The transverse-field Ising model on a Möbius ladder with 5 rungs, at Γ = 2

With Pauli matrices on 10 sites, H = C − Γ Σ Xᵢ and C = Σ J ZᵢZⱼ over 15 bonds:
J = 1 on 1–2, 1–6, 1–10, 2–3, 2–7, 3–4, 3–8, 4–5, 4–9, 5–6, 5–10, 6–7, 7–8, 8–9, 9–10
Bound the lowest energy E₀.

Bounds are rounded outwards (lower ones down, upper ones up), and the values g(b) are rounded down before they are summed. Errors come from the printed bounds.

C is least, −15, in 2 configurations, such as {1,3,5,7,9} down. So −15 − 10×2 = −35 ≤ E₀ ≤ −20, the energy with every X = 1. Give each site half of its bonds' energy, of size at most ½Σ|J|. Xᵢ anticommutes with that, so E₀ ≥ −10×√(2² + 1.5²) ≥ −25.000.

No off-diagonal element is positive, so E₀ ≥ min Hψ/ψ over configurations, for any ψ > 0 (Barta). Take ψ = r^(C/2) with r = 0.794. If flipping site i raises C by 2bᵢ, then Hψ/ψ = Σ g(bᵢ) with g(b) = −b/2 − 2×0.794ᵇ, which is at least −2.502 at b = 3, −2.088 at 1, −2.019 at −1, −2.496 at −3. The worst configuration at each value of C:
C | configurations | down spins of the worst | Hψ/ψ
−15 | 2 | {1,3,5,7,9} | 10g(3) ≥ −25.02
−9 | 20 | {1,3,5,7} | 6g(3) + 3g(1) + g(−3) ≥ −23.772
−7 | 40 | {1,3,4,5,7} | 4g(3) + 4g(1) + 2g(−1) ≥ −22.398
−5 | 80 | {1,3,4,7} | 3g(3) + 4g(1) + 3g(−1) ≥ −21.915
−3 | 160 | {1,3,7} | 4g(3) + 2g(1) + 2g(−1) + 2g(−3) ≥ −23.214
−1 | 210 | {1,2,5,7} | 2g(3) + 3g(1) + 4g(−1) + g(−3) ≥ −21.84
1 | 210 | {1,2,5} | g(3) + 4g(1) + 3g(−1) + 2g(−3) ≥ −21.903
3 | 160 | {1,5} | 2g(3) + 2g(1) + 2g(−1) + 4g(−3) ≥ −23.202
5 | 80 | {1,2,6} | 3g(1) + 4g(−1) + 3g(−3) ≥ −21.828
7 | 40 | {1,2} | 2g(1) + 4g(−1) + 4g(−3) ≥ −22.236
9 | 20 | {1} | g(3) + 3g(−1) + 6g(−3) ≥ −23.535
15 | 2 | {} | 10g(−3) ≥ −24.96
So Barta's bound is E₀ ≥ −25.02.

The eigenvector certifies −22.39648 ≤ E₀ ≤ −22.39647. It has mean X ≈ 0.80, and weight ≈ 0.17 on the 2 minima of C. Optimized Barta and Rayleigh bounds, with sizes counted after symmetry, and errors from that upper end relative to the 2.39647 that it gains below −20:
  log ψ ∝ C (1 parameter): −25.001 (109%) and −22.162 (9.8%)
  a weight per bond (2 parameters): −25.001 (109%) and −22.162 (9.8%)
  + ZᵢZⱼ at distance 2 (4 parameters): −23.142 (31%) and −22.365 (1.3%)
  + all ZᵢZⱼ (5 parameters): −22.798 (17%) and −22.383 (0.56%)
  + any function of each bᵢ (6 parameters): −22.644 (10%) and −22.3893 (0.30%)
Minimizing ⟨H⟩ subject only to ⟨O†O⟩ ≥ 0 needs no enumeration. It gives −22.730 (14%; 16 moments) with O spanned by 1 and single Paulis, −22.730 (14%; 29 moments) with bond ZZ too and −22.442 (1.9%; 154 moments, 0.3 s) with all bond strings.

The two simple lower bounds at other fields, each retuned:
Γ | anticommutation ≥ | r | Barta ≥ | E₀ ≤
0.25 | −15.21 | 0.44 | −15.22 | −15.10
1 | −18.03 | 0.672 | −18.04 | −16.69
3 | −33.55 | 0.8518 | −33.55 | −31.36
10 | −101.12 | 0.9514 | −101.13 | −100.37